Driven Jaynes–Cummings model with a Stark term: sixth level of a sector

A doublet (σz = ±1, σ₊ = σ₋† = |↑⟩⟨↓|) couples to an untruncated oscillator a. In units of a's quantum,
H = a†a + 1.5σz − 0.25σz a†a + 0.2(aσ₊ + a†σ₋) + (σ₊ + σ₋).
Enclose the sixth-lowest eigenvalue E among the states that H connects to |0,↓⟩ (no quanta).

Bounds are rounded outwards (lower ones down, upper ones up). Gaps come from the printed numbers.

aσ₊ annihilates |0,↓⟩, and σ₊ and a†σ₋ alternately generate |0,↓⟩, |0,↑⟩, |1,↓⟩, |1,↑⟩, |2,↓⟩, …. In this chain d(n) = ⟨n|H|n⟩ and β(n) = ⟨n−1|H|n⟩², counting sites from 0.
|j,↓⟩: d(2j) = j − 1.5 + 0.25j = 1.25j − 1.5, β(2j) = 0.04j.
|j,↑⟩: d(2j+1) = j + 1.5 − 0.25j = 0.75j + 1.5, β(2j+1) = 1.
Thus d = −1.5, 1.5, −0.25, 2.25, 1, 3, 2.25, 3.75, … and β = 0, 1, 0.04, 1, 0.08, 1, 0.12, 1, ….

For any weight q > 0, a link can lower the energy by at most qψ(n)² + (β/q)ψ(n−1)², by a completed square. So H ≥ diag R, with R(n) = d(n) − q(n) − β(n+1)/q(n+1) and q(0) = 0. For the tail, q(2j) = 0.25j and q(2j+1) = 1.6 give
R(2j) = 1.25j − 1.5 − 0.25j − 0.625 = j − 2.125,
R(2j+1) = 0.75j + 1.5 − 1.6 − 0.16 = 0.75j − 0.26.
Beyond site 9, R(n) ≥ R(10) = 2.875 ≥ x = 2.623, so there the pivots of H − x, eliminated inwards by p(n) = d(n) − x − β(n+1)/p(n+1), are at least q(n). From q(10) = 1.25, rounding down:
p(9): 1.877 − 0.2/1.25 → 1.717
p(8): 0.877 − 1/1.717 → 0.294
p(7): 1.127 − 0.16/0.294 → 0.582
p(6): −0.373 − 1/0.582 → −2.092
p(5): 0.377 + 0.12/2.092 → 0.434
p(4): −1.623 − 1/0.434 → −3.928
p(3): −0.373 + 0.08/3.928 → −0.353
p(2): −2.873 + 1/0.353 → −0.041
p(1): −1.123 + 0.04/0.041 → −0.148
p(0): −4.123 + 1/0.148 → 2.633
With five negative pivots, Sylvester's law of inertia allows at most five levels below x, so E ≥ 2.623.

Cutting the chain after site 9 can only raise each level (Ritz). At x = 2.625, rounding up:
p(9): 1.875 → 1.875
p(8): 0.875 − 1/1.875 → 0.342
p(7): 1.125 − 0.16/0.342 → 0.658
p(6): −0.375 − 1/0.658 → −1.894
p(5): 0.375 + 0.12/1.894 → 0.439
p(4): −1.625 − 1/0.439 → −3.902
p(3): −0.375 + 0.08/3.902 → −0.354
p(2): −2.875 + 1/0.354 → −0.05
p(1): −1.125 + 0.04/0.05 → −0.325
p(0): −4.125 + 1/0.325 → −1.048
Six are negative, so E < 2.625.

Likewise, with more digits and enough sites to converge, for levels 1 to 7:
level | uncoupled | lower | upper
1 | −1.5 | −1.8054 | −1.8053
2 | −0.25 | −0.6184 | −0.6183
3 | 1 | 0.5494 | 0.5495
4 | 1.5 | 1.6907 | 1.6908
5 | 2.25 | 1.8118 | 1.8119
6 | 2.25 | 2.6239 | 2.6240
7 | 3 | 2.7976 | 2.7977
Levels 4 and 5 stay at least 0.121 apart.

Levels 5 to 7 have the mean spacing D ≈ 0.493. Each row is a separate certificate, whose pivots keep more digits than the worked ones.
last site kept | lower (pivots) | upper (chain cut there) | gap/D | time
5 | 0.87 (tail) | 3.43 | 5.2 | 3 ms
6 | 1.87 (tail) | 2.63 | 1.5 | 3 ms
8 | 2.62371 | 2.62451 | 0.0016 | 3 ms
9 | 2.62389 | 2.62404 | 3.0e-4 | 2 ms
11 | 2.6239403 | 2.6239421 | 3.7e-6 | 2 ms
13 | 2.6239412845 | 2.6239412885 | 8.1e-9 | 3 ms
(tail): set by the least R further out.

The uncertified eigenvector's largest weights are 85.3% on |1,↑⟩, 10.7% on |1,↓⟩ and 2.3% on |2,↑⟩, with ⟨a†a⟩ ≈ 1.04 and ⟨σz⟩ ≈ 0.769.